Extending a lower bound as orbitals are added: 8 electrons in 7 orbitals of aminoacetonitrile with its C2–C3 bond stretched to 1.95 Å

Aminoacetonitrile (C₂H₄N₂, SMILES NCC#N, with its heavy atoms numbered from the left), with its C2–C3 bond stretched from 1.45 to 1.95 Å. Its heavy atoms lie in the xy plane. Bond lengths in Å: C3–N4 1.14. We keep 8 electrons in 7 localized RHF/6-31G orbitals, and freeze the other 22. Filled in the mean field: 1 = σ(C2–C3), 2 = sp(N4), 3 = π(C3–N4), 4 = πz(C3–N4). Empty: 5 = π*(C3–N4), 6 = πz*(C3–N4), 7 = σ*(C2–C3).

Let a_p and b_p remove an up and a down electron from orbital p, and E_pq = a_p†a_q + b_p†b_q. Then H = Σ h_pq E_pq + ½ Σ (pq|rs) (E_pq E_rs − δ_qr E_ps) is defined by these rounded integrals, with h_pq = h_qp and (pq|rs) = (qp|rs) = (rs|pq). Any others are set to zero. That can drop small repulsion integrals. With that and the rounding, this H is only a model of the active space. Energies are in millihartree.
h11 = −3055, h22 = −3679, h33 = −3533, h44 = −3534, h55 = −3240, h66 = −3238, h77 = −2172, h12 = 65, h13 = 8, h15 = 10, h17 = 491, h23 = 1, h25 = −1, h27 = 89, h35 = 219, h37 = −3, h46 = 219, h57 = −8
(11|11) = 575, (11|22) = 238, (11|33) = 358, (11|44) = 358, (11|55) = 404, (11|66) = 405, (11|77) = 504, (22|22) = 762, (22|33) = 484, (22|44) = 485, (22|55) = 498, (22|66) = 497, (22|77) = 204, (33|33) = 519, (33|44) = 477, (33|55) = 526, (33|66) = 487, (33|77) = 290, (44|44) = 520, (44|55) = 487, (44|66) = 526, (44|77) = 290, (55|55) = 558, (55|66) = 514, (55|77) = 325, (66|66) = 558, (66|77) = 325, (77|77) = 563
(13|13) = 23, (14|14) = 23, (15|15) = 40, (16|16) = 40, (17|17) = 133, (23|23) = 44, (24|24) = 44, (25|25) = 56, (26|26) = 56, (27|27) = 5, (34|34) = 21, (35|35) = 159, (36|36) = 16, (37|37) = 9, (45|45) = 16, (46|46) = 159, (47|47) = 9, (56|56) = 22, (57|57) = 18, (67|67) = 18
(11|13) = −3, (11|15) = −3, (11|17) = −65, (11|27) = 13, (11|35) = 110, (11|46) = 110, (22|12) = −8, (22|17) = −48, (22|27) = −42, (22|35) = −174, (22|46) = −174, (33|12) = −10, (33|17) = −89, (33|27) = −16, (33|35) = −40, (33|46) = −35, (44|12) = −10, (44|17) = −89, (44|27) = −16, (44|35) = −36, (44|46) = −41, (55|12) = −10, (55|17) = −106, (55|27) = −15, (55|35) = −21, (55|46) = −21, (66|12) = −10, (66|17) = −106, (66|27) = −15, (66|35) = −20, (66|46) = −21, (77|12) = 8, (77|13) = −3, (77|15) = −3, (77|17) = 43, (77|27) = 20, (77|35) = 80, (77|46) = 80
(12|17) = 8, (13|15) = 29, (13|23) = −3, (13|25) = −5, (13|37) = −14, (13|57) = −19, (14|16) = 29, (14|24) = −3, (14|26) = −4, (14|47) = −13, (14|67) = −19, (15|25) = −13, (15|37) = −18, (15|57) = −25, (16|26) = −13, (16|47) = −17, (16|67) = −25, (17|27) = 9, (17|35) = −38, (17|46) = −38, (23|25) = −46, (24|26) = −46, (25|37) = 4, (25|57) = 4, (26|47) = 4, (26|67) = 4, (27|35) = 16, (27|46) = 16, (34|56) = 19, (35|46) = 128, (36|45) = 16, (37|57) = 12, (47|67) = 12

We have numbered the empty orbitals roughly in order of falling occupation, from a preliminary diagonalization of the whole active space. We begin with orbitals 1 to 6, dropping every term of H that has another, and then bring back orbital 7. H, E₀, the operators and the sums over orbitals always refer to the orbitals kept so far.

E₀ is the lowest energy of this finite-basis H for 8 electrons with total spin 0. ⟨H⟩ is linear in the moments γ_pq = ⟨E_pq⟩ and Γ(pq|rs) = ⟨E_pq E_rs⟩ − δ_qr γ_ps, the spin-free one- and two-electron reduced density matrices (RDMs). As H is real, we can take the state to be real, with γ_pq = γ_qp and Γ(pq|rs) = Γ(rs|pq) = Γ(qp|sr). Minimizing ⟨H⟩ over all values of the moments that meet a chosen set of necessary conditions is a semidefinite program, and gives a lower bound (the variational 2-RDM method, or bootstrap).

Our operators are the excitations E_pq, the triplet excitations M_pq = √6 b_p†a_q, the singlet pairs S_pq = b_q a_p + b_p a_q, the triplet pairs T_pq = √6 a_q a_p, the hole pairs S† and T†, and c_p = √2 a_p and c†. The square roots only clear fractions. Averaging a state over all directions of its spin leaves γ and Γ unchanged, so we always do so, for trial states too. Then γ and Γ determine the averages of our operators' products. Normal ordering gives
⟨E_pq†E_rs⟩ = δ_pr γ_qs + Γ(qp|rs)
⟨M_pq†M_rs⟩ = 3δ_pr γ_qs − Γ(qp|rs) − 2Γ(qs|rp)
⟨S_pq†S_rs⟩ = Γ(pr|qs) + Γ(ps|qr)
⟨T_pq†T_rs⟩ = Γ(pr|qs) − Γ(ps|qr)
For holes, add 2δ_pq w_rs + 2δ_rs w_pq − δ_ps w_rq − δ_rq w_ps to each Γ(pq|rs), where w = δ − γ.

The N-representability conditions that we impose are:
- Sum rules, two for the number of electrons and one for the total spin: Σ γ_pp = 8, Σ_r Γ(pq|rr) = 7γ_pq and Σ_r Γ(pr|rq) = −2γ_pq.
- Box bounds: 0 ≤ γ_pp ≤ 2, 0 ≤ Γ(pp|qq) ≤ 4, and any other γ is within ±1 and Γ within ±2.
- ⟨A†A⟩ ≥ 0 for each single operator A above.
- The square O†O has ⟨O†O⟩ ≥ 0 for every real combination O of the operators in a chosen basis, so that their moment matrix ⟨A†B⟩ is positive semidefinite. It has a block for each type of operator, and the constant 1 counts as type E. Complete blocks give the P (S, T), Q (S†, T†) and G (E, M) conditions.

This H is small enough to diagonalize, so we do that first. To make a trial state, we take the main kets of the exact lowest state, and optimize and round their amplitudes. This trial state, which we don't normalize, gives an upper bound. In its kets, pq creates the singlet pair a_p†b_q† + a_q†b_p†, and pp creates a_p†b_p†.
ψ = 100|11 22 33 44⟩ − 14|11 22 33 66⟩ − 14|11 22 44 55⟩ − 6|11 22 35 46⟩ + 4|11 22 55 66⟩ − 4|11 33 44 55⟩ − 4|11 33 44 66⟩ + 3|11 22 34 56⟩ − 2|11 22 33 55⟩ − 2|11 22 44 66⟩ − 2|22 33 44 55⟩ − 2|22 33 44 66⟩ + |11 22 35 44⟩ + |11 33 46 55⟩ + |11 35 44 66⟩ − |12 33 44 55⟩ − |12 33 44 66⟩ − |15 22 33 44⟩
Its energy is U ≈ −16024.392, and its correlation energy, counted from its first ket, is 88. The orbitals hold 2.00, 1.99, 1.94, 1.94, 0.07 and 0.07 electrons, each rounded separately. By the gap we mean U minus the lower bound, and by a gain or loss a rise or fall of the lower bound. We also solve with complete blocks beforehand, and use that bound and E₀ to judge our progress and decide when to stop.

We start with the operators that act only within orbitals {1, 2} or {3, 4, 5, 6}:
Complete blocks: c, c†
Block E: all but E13, E14, E15, E16, E23, E24, E25, E26, E31, E32, E41, E42, E51, E52, E61 and E62
Block M: all but M13, M14, M15, M16, M23, M24, M25, M26, M31, M32, M41, M42, M51, M52, M61 and M62
Block S: all but S13, S14, S15, S16, S23, S24, S25 and S26
Block S†: all but S13†, S14†, S15†, S16†, S23†, S24†, S25† and S26†
Block T: T12, T34, T35, T36, T45, T46, T56
Block T†: T12†, T34†, T35†, T36†, T45†, T46†, T56†
The bound is then −16055.3.

At each step we look for single operators or small groups that would rule out the current minimizer, and shortlist them, mainly by cheap estimates that use ψ. We try each candidate by solving again, and keep the one that raises the bound most per operator. Those that we show or work through are picked afterwards: the winner, and a sample that favours large gains and violations. Choices are made before rounding, and ties or very near ties are broken arbitrarily. Gains, losses and computed bounds follow from the rounded gaps, so a very small gain or loss shows as zero. Moments, matrix entries, weights and other diagnostics are each rounded from unrounded values, so they can disagree in the last digits, or show as zero when small. Numbers are computed in floating point unless they are called proved. Proved bounds are rounded outwards, and the windows between them come from the printed numbers, as do percentages. By the minimizer we mean the optimal moments, taken near their analytic centre if they aren't unique.

In tables, O combines the new operators, and perhaps some already in the basis, so that its square has a negative average at the minimizer.

Steps 1 and 2, showing only what we keep:
step | gap | add | O | ⟨O†O⟩ | in ψ | gain
1 | 30.9 | E15 | E15 − 0.8 E11 + 0.6 E22 | −3.5 | 0.19 | 12.8
2 | 18.07 | S13† | S11† − S13† | −8.0 | <0.01 | 12.06

With 2 operators added, the gap is 6.01. We stop here, and accept this gap against the 4.20 that complete blocks would leave. We try removing each operator in turn, and drop 39 that add little. We keep these, with a gap of 6.21:
Block E: 1, E12, E15, E22, E33, E34, E35, E36, E43, E44, E45, E46, E53, E55, E56, E63, E64, E65, E66
Block M: M11, M12, M21, M33, M35, M36, M44, M46, M53, M54, M55, M64, M66
Block S: S11, S12, S22, S33, S44, S55, S66
Block S†: S11†, S12†, S13†, S22†, S33†, S35†, S44†, S46†, S55†, S66†
Block T†: T12†, T35†, T46†
Block c†: all but c4† and c6†

The sum-of-squares certificate for the conditions that we chose, rounded to rational numbers and verified in exact arithmetic, proves E₀ ≥ −16030.61.

With the trial state, we have proved −16030.61 ≤ E₀ ≤ −16024.39, a window of 6.22, or 7.1% of ψ's correlation energy. Our earlier diagonalization gave E₀ ≈ −16024.98, so the lower bound is off by 5.63 and the upper by 0.59.

Now bring back orbital 7, σ*(C2–C3). That can lower E₀, so the last lower bound need not hold.

As before, we first diagonalize H, solve with complete blocks, and make a trial state:
ψ = 100|11 22 33 44⟩ − 14|11 22 33 66⟩ − 14|11 22 44 55⟩ − 12|22 33 44 77⟩ − 6|11 22 35 46⟩ + 4|11 22 55 66⟩ − 4|11 33 44 55⟩ − 4|11 33 44 66⟩ + 3|11 22 34 56⟩ − 3|13 22 44 57⟩ − 3|14 22 33 67⟩ − 2|11 22 33 55⟩ − 2|11 22 44 66⟩ + 2|17 22 33 44⟩ − 2|22 33 44 55⟩ − 2|22 33 44 66⟩ + 2|22 33 66 77⟩ + 2|22 44 55 77⟩ + |11 22 35 44⟩ + |11 27 33 44⟩ − |11 27 33 46⟩ − |11 27 35 44⟩ + |11 33 46 55⟩ + |11 35 44 66⟩ − |12 33 44 55⟩ − |12 33 44 66⟩ + |12 33 44 77⟩ + |13 22 57 66⟩ + |14 22 55 67⟩ + |22 35 46 77⟩
Its energy is U ≈ −16046.695, and its correlation energy, counted from its first ket, is 111. The orbitals hold 1.96, 1.99, 1.93, 1.93, 0.07, 0.07 and 0.04 electrons, each rounded separately.

With the basis that we have, the bound is −20631.

The dual solution is a certificate: it writes ⟨H⟩ as the bound plus nonnegative terms, such as weighted squares. A term's slack is its value in ψ, so the slacks add up to the gap and show where the bound, or ψ, falls short. In a tight certificate, an operator's square can therefore have a large weight only if the operator nearly annihilates ψ. A certificate's split into squares isn't unique, so squares that we quote in different places can come from different splits.

No operator in the basis acts on the new orbital yet. So for as long as box bounds account for over 30% of the gap, we try whole classes of operators that do, and keep the class that gains most per operator if it closes at least a fifth of the gap. The gap is 4584.
Slack in each block or other part of the certificate, leaving out any that rounds to zero: box bounds 4552, single operators 5, E 9, M 7, S 1, S† 8, T† 1, c† 1.
Terms with most slack, taking at most one from each block: 260(2 + Γ(17|77)) has 518; 133(2 + Γ(17|17)) has 235.
The off-diagonal moments that lower the minimizer's energy most, relative to ψ, are Γ(17|66) = 2 (0.00 in ψ; coefficient −212 in ⟨H⟩, counting every term with this moment), Γ(17|55) = 2 (0.00 in ψ; coefficient −212 in ⟨H⟩) and Γ(17|33) = 2 (0.06 in ψ; coefficient −178 in ⟨H⟩).
add | gain
E17, E27, E37, E47, E57, E67 | 2488
E17, E27, E37, E47, E57, E67, E71, E72, E73, E74, E75, E76, E77 | 3650
E71, E72, E73, E74, E75, E76 | 2085
M17, M27, M37, M47, M57, M67 | 1393
M17, M27, M37, M47, M57, M67, M71, M72, M73, M74, M75, M76, M77 | 3061
M71, M72, M73, M74, M75, M76 | 1221
S17, S27, S37, S47, S57, S67, S77 | 1902
S17†, S27†, S37†, S47†, S57†, S67†, S77† | 2314
T17, T27, T37, T47, T57, T67 | 108
T17†, T27†, T37†, T47†, T57†, T67† | 119
We keep E17, E27, E37, E47, E57 and E67.

The gap is 2096.
Slack by part: box bounds 2022, single operators 7, E 46, M 6, S 3, S† 11, c† 1.
Terms with most slack: 216(2 + Γ(17|77)) has 431; 133(2 + Γ(17|17)) has 235.
Off the diagonal, the energy is lowered most by Γ(35|77) = −2 (0.00 in ψ; coefficient 160 in ⟨H⟩), Γ(46|77) = −2 (0.00 in ψ; coefficient 160 in ⟨H⟩), Γ(17|17) = −2 (−0.23 in ψ; coefficient 133 in ⟨H⟩) and Γ(11|17) = 1.84 (0.04 in ψ; coefficient −130 in ⟨H⟩).
add | gain
E71, E72, E73, E74, E75, E76 | 659
E71, E72, E73, E74, E75, E76, E77 | 1162
M17, M27, M37, M47, M57, M67 | 977
M17, M27, M37, M47, M57, M67, M71, M72, M73, M74, M75, M76, M77 | 1529
M71, M72, M73, M74, M75, M76 | 686
S17, S27, S37, S47, S57, S67, S77 | 1166
S17†, S27†, S37†, S47†, S57†, S67†, S77† | 1496
T17, T27, T37, T47, T57, T67 | 45
T17†, T27†, T37†, T47†, T57†, T67† | 177
We keep S17†, S27†, S37†, S47†, S57†, S67† and S77†.

The gap is 600.
Slack by part: box bounds 368, single operators 13, E 48, M 10, S 8, S† 152, c† 1.
Terms with most slack: the square of S77† + 0.84 S11† + 0.22 S17† + 0.18 S12† + … with weight 31 has 100; 38(2 − Γ(13|57)) has 75; 38(2 − Γ(14|67)) has 75.
Off the diagonal, the energy is lowered most by γ17 = −0.42 (0.03 in ψ; coefficient 982 in ⟨H⟩), γ46 = −0.26 (0.00 in ψ; coefficient 438 in ⟨H⟩) and Γ(24|62) = 1.20 (0.00 in ψ; coefficient −92 in ⟨H⟩).
add | gain
E71, E72, E73, E74, E75, E76 | 139
E71, E72, E73, E74, E75, E76, E77 | 161
M17, M27, M37, M47, M57, M67 | 420
M17, M27, M37, M47, M57, M67, M71, M72, M73, M74, M75, M76, M77 | 499
M71, M72, M73, M74, M75, M76 | 266
S17, S27, S37, S47, S57, S67, S77 | 147
T17, T27, T37, T47, T57, T67 | 1
T17†, T27†, T37†, T47†, T57†, T67† | 60
We keep M17, M27, M37, M47, M57 and M67.

If a square averages to −v at the minimizer, forcing it up to zero should raise the bound by about kv²/2, where k is its stiffness. A new operator often gains more than that, since it allows other squares too. One extra solve gives the stiffness of every square: 1/k = gᵀ(∇²Φ)⁻¹g, where g is the gradient of that average with respect to the independent moments, and Φ = −μ Σ log det is the interior-point solver's barrier, summed over the blocks and scalar inequalities, at the central path's point with μ = gap/200. These estimates can be a poor guide, so we leave them out at steps where box bounds account for much of the gap.

Step 1. The gap is 180.3. We try 31 candidates, and show 8.
(a) The minimizer has Γ(25|72) = 0.60 (0.00 in ψ; coefficient 0 in ⟨H⟩) and Γ(23|52) = 0.54 (−0.02 in ψ; coefficient −92 in ⟨H⟩). For A = M22, B = M57 and C = M35,
⟨A†A⟩ = 3γ22 − 3Γ(22|22) = 0.07
⟨A†B⟩ = −Γ(22|57) − 2Γ(25|72) = −1.22, ⟨B†B⟩ = 3γ77 − 2Γ(55|77) − Γ(57|75) = 0.49
⟨A†C⟩ = −Γ(22|35) − 2Γ(23|52) = −1.15, ⟨B†C⟩ = −3Γ(35|75) = −0.10, ⟨C†C⟩ = 3γ55 − 2Γ(33|55) − Γ(35|53) = 0.44
So O = A + 0.7B + 0.6C has ⟨O†O⟩ = −2.7, against 0.10 in ψ.
Adding M22 would give the enlarged matrix the lowest eigenvalue −1.9, whose eigenvector's square has stiffness 7.8, which suggests a gain of 14. It gains 41.7.
(b) The minimizer has Γ(11|44) = 3.23 (3.79 in ψ) and Γ(17|46) = 0.39 (0.06 in ψ; coefficient −76 in ⟨H⟩). For A = S14† and B = S67†,
⟨A†A⟩ = 2 − γ11 − γ44 + Γ(11|44) + Γ(14|41) = 0.07
⟨A†B⟩ = Γ(16|47) + Γ(17|46) = 0.73, ⟨B†B⟩ = 2 − γ66 − γ77 + Γ(66|77) + Γ(67|76) = 1.67
So O = A − 0.4B has ⟨O†O⟩ = −0.25, against 0.22 in ψ.
Adding S14† would give eigenvalue −0.24 and stiffness 130, so we expect 3.7. It gains 4.4.
Gains from other candidates: E76 → 3.4; E77 → 24.2; M77 → 41.7; T27, T35 and T46 → 29.5; T17† → 8.1; T27† → 31.9.
We keep M22, which flips the spin in sp(N4).

Step 2. The gap is 138.6. We try 31 candidates, and show 8.
(a) The minimizer has Γ(11|44) = 3.61 (3.79 in ψ) and Γ(17|46) = 0.36 (0.06 in ψ; coefficient −76 in ⟨H⟩). For A = S14† and B = S67†,
⟨A†A⟩ = 2 − γ11 − γ44 + Γ(11|44) + Γ(14|41) = 0.04
⟨A†B⟩ = Γ(16|47) + Γ(17|46) = 0.65, ⟨B†B⟩ = 2 − γ66 − γ77 + Γ(66|77) + Γ(67|76) = 1.87
So O = A − 0.3B has ⟨O†O⟩ = −0.18, against 0.11 in ψ.
Adding S14† gains 4.3.
(b) The minimizer has Γ(26|74) = −2 (0.00 in ψ; coefficient 8 in ⟨H⟩) and Γ(24|76) = 2.00 (0.00 in ψ; coefficient 0 in ⟨H⟩). For A = T27† and B = T46†,
⟨A†A⟩ = 6 − 3γ22 − 3γ77 + Γ(22|77) − Γ(27|72) = 0
⟨A†B⟩ = Γ(24|76) − Γ(26|74) = 4.00, ⟨B†B⟩ = 6 − 3γ44 − 3γ66 + Γ(44|66) − Γ(46|64) = 0.00
So O = A − B has ⟨O†O⟩ = −8.0, against 0.04 in ψ.
Adding T27† gains 31.9.
(c) The minimizer has Γ(24|76) = 2.00 (0.00 in ψ; coefficient 0 in ⟨H⟩), γ66 = 0.11, γ77 = 0.16, Γ(22|66) = 0.19, Γ(26|62) = −0.10, Γ(26|74) = −2, Γ(44|77) = 0.23 and Γ(47|74) = −0.11. For O = M26 + M47,
⟨O†O⟩ = [3γ66 − 2Γ(22|66) − Γ(26|62)] + [3γ77 − 2Γ(44|77) − Γ(47|74)] − 2[2Γ(24|76) + Γ(26|74)] = 0.05 + 0.13 − 4.00 = −3.82, against 0.03 in ψ.
Adding M26 gains 14.9.
Gains from other candidates: E32 and E75 → 16.5; M71 → 14.3; M75 → 1.4; T27 and T46 → 15.2; T17† → 8.4.
We keep T27†, which puts a triplet pair into sp(N4) and σ*(C2–C3). Since T27† puts an electron into the nearly full sp(N4), it nearly annihilates ψ, and its square averages to only 0.021 there. The new certificate has T27† in the square of T27† − 0.08 T35† − 0.08 T46† + …, with weight 24, and its cross terms with T27† supply 4.0 of the coefficient 8 of Γ(25|73) in ⟨H⟩.

Step 3. The gap is 106.7. We try 29 candidates, and show 12.
Terms with most slack: the square of S11† − 0.45 S17† + 0.4 S77† + 0.25 S35† + … with weight 70 has 36; the square of E17 − 0.7 E46 − 0.7 E35 − 0.43 E27 + … with weight 89 has 17; the square of M17 + 0.54 M11 + 0.5 M55 + 0.5 M66 + … with weight 63 has 13.
(a) The minimizer has Γ(17|46) = 0.36 (0.06 in ψ; coefficient −76 in ⟨H⟩) and Γ(17|17) = −0.47 (−0.23 in ψ; coefficient 133 in ⟨H⟩). For A = E27, B = E46, C = E17 and D = E71,
⟨A†A⟩ = γ77 + Γ(27|72) = 0.09
⟨A†B⟩ = Γ(27|64) = 0.075, ⟨B†B⟩ = γ66 + Γ(46|64) = 0.09
⟨A†C⟩ = Γ(17|72) = −0.06, ⟨B†C⟩ = Γ(17|64) = −0.08, ⟨C†C⟩ = γ77 + Γ(17|71) = 0.14
⟨A†D⟩ = Γ(17|27) = −0.10, ⟨B†D⟩ = Γ(17|46) = 0.36, ⟨C†D⟩ = Γ(17|17) = −0.47, ⟨D†D⟩ = γ11 + Γ(17|71) = 1.81
So O = A − B + 0.9C + 0.5D has ⟨O†O⟩ = −0.25, against 0.34 in ψ.
Adding E71 would give eigenvalue −0.18 and stiffness 270, so we expect 4.4. It gains 21.3.
(b) The minimizer has Γ(14|76) = 2 (0.00 in ψ; coefficient −38 in ⟨H⟩), Γ(16|74) = −1.99 (0.00 in ψ; coefficient −34 in ⟨H⟩), Γ(11|77) = 0.09, Γ(17|71) = −0.01, Γ(44|66) = 0.08 and Γ(46|64) = −0.02. For O = T17 − T46,
⟨O†O⟩ = [Γ(11|77) − Γ(17|71)] + [Γ(44|66) − Γ(46|64)] − 2[Γ(14|76) − Γ(16|74)] = 0.10 + 0.10 − 7.98 = −7.78, against 0.03 in ψ.
Adding T17 and T46 would give eigenvalue −3.9 and stiffness 4.3, so we expect 33. They gain 7.8.
Gains from other candidates: E16 → 9.1; E73 → 0.5; E76 → 1.3; E77 → 15.6; M14, M41 and M76 → 9.5; M16 → 10.9; M75 → 1.4; M76 → 1.2; T17† → 8.9; T57† → 0.6.
We keep E71, which moves an electron from σ(C2–C3) to σ*(C2–C3). To see why E17 and E71 go together, note that E17|22 33 44 77⟩ = E71|11 22 33 44⟩. These kets have amplitudes −12 and 100 in ψ, so they cancel in E17 + 0.12 E71. Its square averages to 0.0057 in ψ, against 0.034 for E17 alone.

Step 4. The gap is 85.4. We try 30 candidates, and show 12.
(a) The minimizer has Γ(57|57) = −1.12 (0.00 in ψ; coefficient 18 in ⟨H⟩), Γ(55|55) = 0.08 and Γ(77|77) = 0.02. For O = S55 + S77,
⟨O†O⟩ = 2Γ(55|55) + 2Γ(77|77) + 4Γ(57|57) = 0.16 + 0.04 − 4.48 = −4.28, against 0.16 in ψ.
Adding S77 would give eigenvalue −2.9 and stiffness 7.5, so we expect 32. It gains 16.5.
(b) The minimizer has γ55 = 0.11, γ77 = 0.12, Γ(55|77) = 0.14 and Γ(57|75) = −0.04. For O = M57 − M75,
⟨O†O⟩ = [3γ77 − 2Γ(55|77) − Γ(57|75)] + [3γ55 − 2Γ(55|77) − Γ(57|75)] + 6Γ(57|57) = 0.12 + 0.09 − 6.72 = −6.51, against 0.32 in ψ.
Adding M75 would give eigenvalue −3.3 and stiffness 0.91, so we expect 5.0. It gains 2.2.
(c) The minimizer has Γ(14|76) = 2 (0.00 in ψ; coefficient −38 in ⟨H⟩), γ44 = 1.92, Γ(14|41) = −1.87 and Γ(67|76) = −0.07. For O = E14 − E67,
⟨O†O⟩ = [γ44 + Γ(14|41)] + [γ77 + Γ(67|76)] − 2Γ(14|76) = 0.05 + 0.05 − 4.00 = −3.90, against 0.08 in ψ.
Adding E14 would give eigenvalue −2.0 and stiffness 19, so we expect 38. It gains 7.9.
Gains from other candidates: E11 → 9.2; E41 and E76 → 11.3; E77 → 9.2; M14 → 8.0; M16 → 9.6; M56 → 0.2; M76 → 2.2; S17 → 4.4; T17† → 8.5.
We keep S77, which takes a singlet pair from σ*(C2–C3). Note that S77|22 33 44 77⟩ = S11|11 22 33 44⟩. These kets have amplitudes −12 and 100 in ψ, so they cancel in S77 + 0.12 S11. Its square averages to 0.0013 in ψ, against 0.058 for S77 alone. The new certificate has S77 in the square of S77 + 0.23 S11 + 0.07 S66 + 0.07 S55 + …, with weight 44, and its cross terms with S77 supply 13 of the coefficient 18 of Γ(57|57) in ⟨H⟩.

Step 5. The gap is 68.9. We try 30 candidates, and show 6.
Slack by part: box bounds 8, single operators 2, E 15, M 21, S 4, S† 18, T† 1.
Terms with most slack: the square of M17 + 0.64 M55 + 0.64 M66 + 0.56 M33 + … with weight 58 has 16; the square of S17† − 0.74 S11† − 0.37 S22† − 0.33 S35† + … with weight 77 has 10; 4.0(2 − Γ(14|76)) has 8.
add | lowest eigenvector of the enlarged matrix | eigenvalue −v | eigenvector's square in ψ | k | kv²/2 | gain
E14 | 0.7 E67 − 0.7 E14 + … | −1.9 | 0.04 | 24 | 43 | 7.9
M41, M76 | 0.7 M76 − 0.7 M41 − 0.1 M47 + … | −2.0 | 0.19 | 20 | 40 | 8.3
M71 | 0.6 M17 − 0.5 M46 − 0.4 M35 − 0.3 M71 + … | −0.42 | 0.24 | 43 | 3.8 | 15.9
S35 | 0.7 S77 + 0.7 S35 + 0.1 S11 + 0.04 S12 + … | −0.21 | 0.034 | 21 | 0.5 | 0.5
T17, T46 | 0.7 T46 − 0.7 T17 | −3.9 | 0.02 | 6.3 | 48 | 7.9
T17† | 0.7 T17† − 0.7 T46† − 0.03 T35† + … | −4.0 | 0.01 | 6.4 | 51 | 8.8
We keep M71, which moves an electron from σ(C2–C3) to σ*(C2–C3) and flips its spin. Note that M17|22 33 44 77⟩ = −M71|11 22 33 44⟩. These kets have amplitudes −12 and 100 in ψ, so they cancel in M17 − 0.12 M71. Its square averages to 0.013 in ψ, against 0.10 for M17 alone. The new certificate has M71 in the square of M17 + 0.85 M55 + 0.85 M66 − 0.22 M71 + …, with weight 46, and its cross terms with M71 supply 60 of the coefficient 133 of Γ(17|17) in ⟨H⟩.

Step 6. The gap is 53.0. We try 29 candidates, and show 6.
add | eigenvector | −v | in ψ | k | kv²/2 | gain
E11 | 0.6 E11 + 0.4 E35 − 0.3 E33 + 0.3 E66 + … | −0.20 | 0.075 | 130 | 2.6 | 8.2
E14 | 0.7 E67 − 0.7 E14 + … | −2.0 | 0.04 | 28 | 56 | 7.8
E75 | 0.7 E75 + 0.5 E17 + 0.4 E37 + 0.2 E46 + … | −0.15 | 0.039 | 10 | 0.1 | 0.5
S46 | 0.7 S77 + 0.7 S46 + 0.1 S11 + 0.06 S12 + … | −0.25 | 0.028 | 25 | 0.8 | 0.6
T17, T46 | 0.7 T46 − 0.7 T17 | −3.9 | 0.02 | 8.0 | 61 | 7.8
T17† | 0.7 T46† − 0.7 T17† + … | −4.0 | 0.01 | 8.1 | 65 | 8.6
We keep T17†, which puts a triplet pair into σ(C2–C3) and σ*(C2–C3). Since T17† puts an electron into the nearly full σ(C2–C3), it nearly annihilates ψ, and its square averages to only 0.016 there. The new certificate has T17† in the square of T27† + 0.28 T17† − 0.12 T35† − 0.08 T12† + …, with weight 46.

Step 7. The gap is 44.4. We try 29 candidates, and show 7.
Slack by part: single operators 0.3, E 14.0, M 13.1, S 2.2, S† 13.8, T† 1.0.
Off the diagonal, the energy is lowered most by Γ(11|35) = −0.10 (0.03 in ψ; coefficient 220 in ⟨H⟩), Γ(11|46) = −0.09 (−0.01 in ψ; coefficient 220 in ⟨H⟩) and Γ(35|46) = −0.34 (−0.29 in ψ; coefficient 256 in ⟨H⟩).
add | eigenvector | −v | in ψ | k | kv²/2 | gain
E11 | 0.6 E11 + 0.4 E35 − 0.3 E33 + 0.3 E66 + … | −0.20 | 0.075 | 120 | 2.4 | 7.6
E77 | 0.6 E77 − 0.4 E35 − 0.4 E66 − 0.3 E46 + … | −0.17 | 0.054 | 150 | 2.2 | 7.6
M25 | 0.7 M25 + 0.5 M55 − 0.3 M57 − 0.3 M22 + … | −0.48 | 0.037 | 0.020 | <0.1 | 0.1
M75 | 0.7 M75 − 0.5 M17 − 0.4 M37 + 0.1 M22 + … | −0.44 | 0.11 | 2.8 | 0.3 | 0.6
S46 | 0.7 S77 + 0.7 S46 + 0.1 S11 + 0.06 S12 + … | −0.28 | 0.029 | 25 | 1.0 | 0.9
S24† | S24† + 0.2 S67† − 0.1 S47† | −0.045 | 0.038 | 320 | 0.3 | 0.7
T14†, T16†, T24† | 0.7 T24† − 0.6 T14† − 0.4 T16† | −0.11 | 0.017 | 57 | 0.3 | 0.4
We keep E11, which counts the electrons in σ(C2–C3). The new certificate has E11 in the square of E66 + 0.97 E55 + 0.43 E11 − 5.13 + …, with weight 100.

Steps 8 to 12, showing only what we keep:
step | gap | add | O | ⟨O†O⟩ | in ψ | gain
8 | 36.8 | E72 | E35 + 0.9 E46 + 0.5 E17 + 0.3 E53 + 0.3 E64 + 0.2 E72 | −0.039 | 0.074 | 4.0
9 | 32.8 | S17 | S17 − 0.6 S66 | −0.10 | 0.040 | 1.8
10 | 31.0 | S15, S35, S46 | S77 + 0.7 S35 + 0.7 S46 + 0.4 S15 | −0.85 | 0.11 | 4.2
11 | 26.79 | M72 | M17 + 0.9 M35 − 0.9 M57 + 0.5 M46 − 0.1 M72 | −0.077 | 0.27 | 1.18
12 | 25.61 | E21 | E21 − 0.9 E46 − 0.1 E53 | −0.14 | 0.045 | 0.92

With 33 operators added, the gap is 24.69. We stop here to keep the program small. We try removing each operator in turn, and drop 16 that add little. We keep these, with a gap of 25.65:
Block E: all but E13, E14, E16, E23, E24, E25, E26, E31, E32, E41, E42, E47, E51, E52, E54, E61, E62, E63, E67, E73, E74, E75, E76 and E77
Block M: M11, M12, M17, M21, M22, M27, M33, M35, M37, M44, M46, M53, M55, M57, M64, M66, M71, M72
Block S: S11, S17, S33, S35, S44, S46, S55, S66, S77
Block S†: all but S14†, S15†, S16†, S23†, S24†, S25†, S26†, S34†, S36†, S45†, S47†, S56† and S67†
Block T†: T12†, T17†, T27†, T35†, T46†

The sum-of-squares certificate for the conditions that we chose, rounded to rational numbers and verified in exact arithmetic, proves E₀ ≥ −16072.35. These are some of its main squares:
weight | operator | slack
251 | E22 + 0.85 E44 + 0.85 E33 − 5.36 + … | 2.6
122 | E46 + 0.51 E55 + 0.48 E33 − 1.75 + … | 1.6
119 | E35 + 0.49 E66 + 0.45 E44 − 1.47 + … | 1.2
108 | M17 + 0.34 M66 + 0.34 M55 + 0.28 M33 + … | 3.4
64 | M22 + 0.49 M46 + 0.48 M35 − 0.37 M21 + … | 1.1
The sum E33 + E55 counts the electrons in π(C3–N4) and π*(C3–N4) together, and that number fluctuates much less than its parts: its variance is 0.012 in ψ, against 0.11 for E55 alone.

With the trial state, we have proved −16072.35 ≤ E₀ ≤ −16046.69, a window of 25.66, or 23% of ψ's correlation energy. Our earlier diagonalization gave E₀ ≈ −16048.85, so the lower bound is off by 23.50 and the upper by 2.16.

Here is a summary, with the gaps that complete blocks would leave, alone and with the T1 and T2 conditions (⟨O†O + OO†⟩ ≥ 0 for every cubic O):
orbitals | operators kept | gap | with P, Q and G | with T1 and T2 too
6 | 56 | 6.21 | 4.20 | 1.404
7 | 73 | 25.65 | 13.49 | 3.15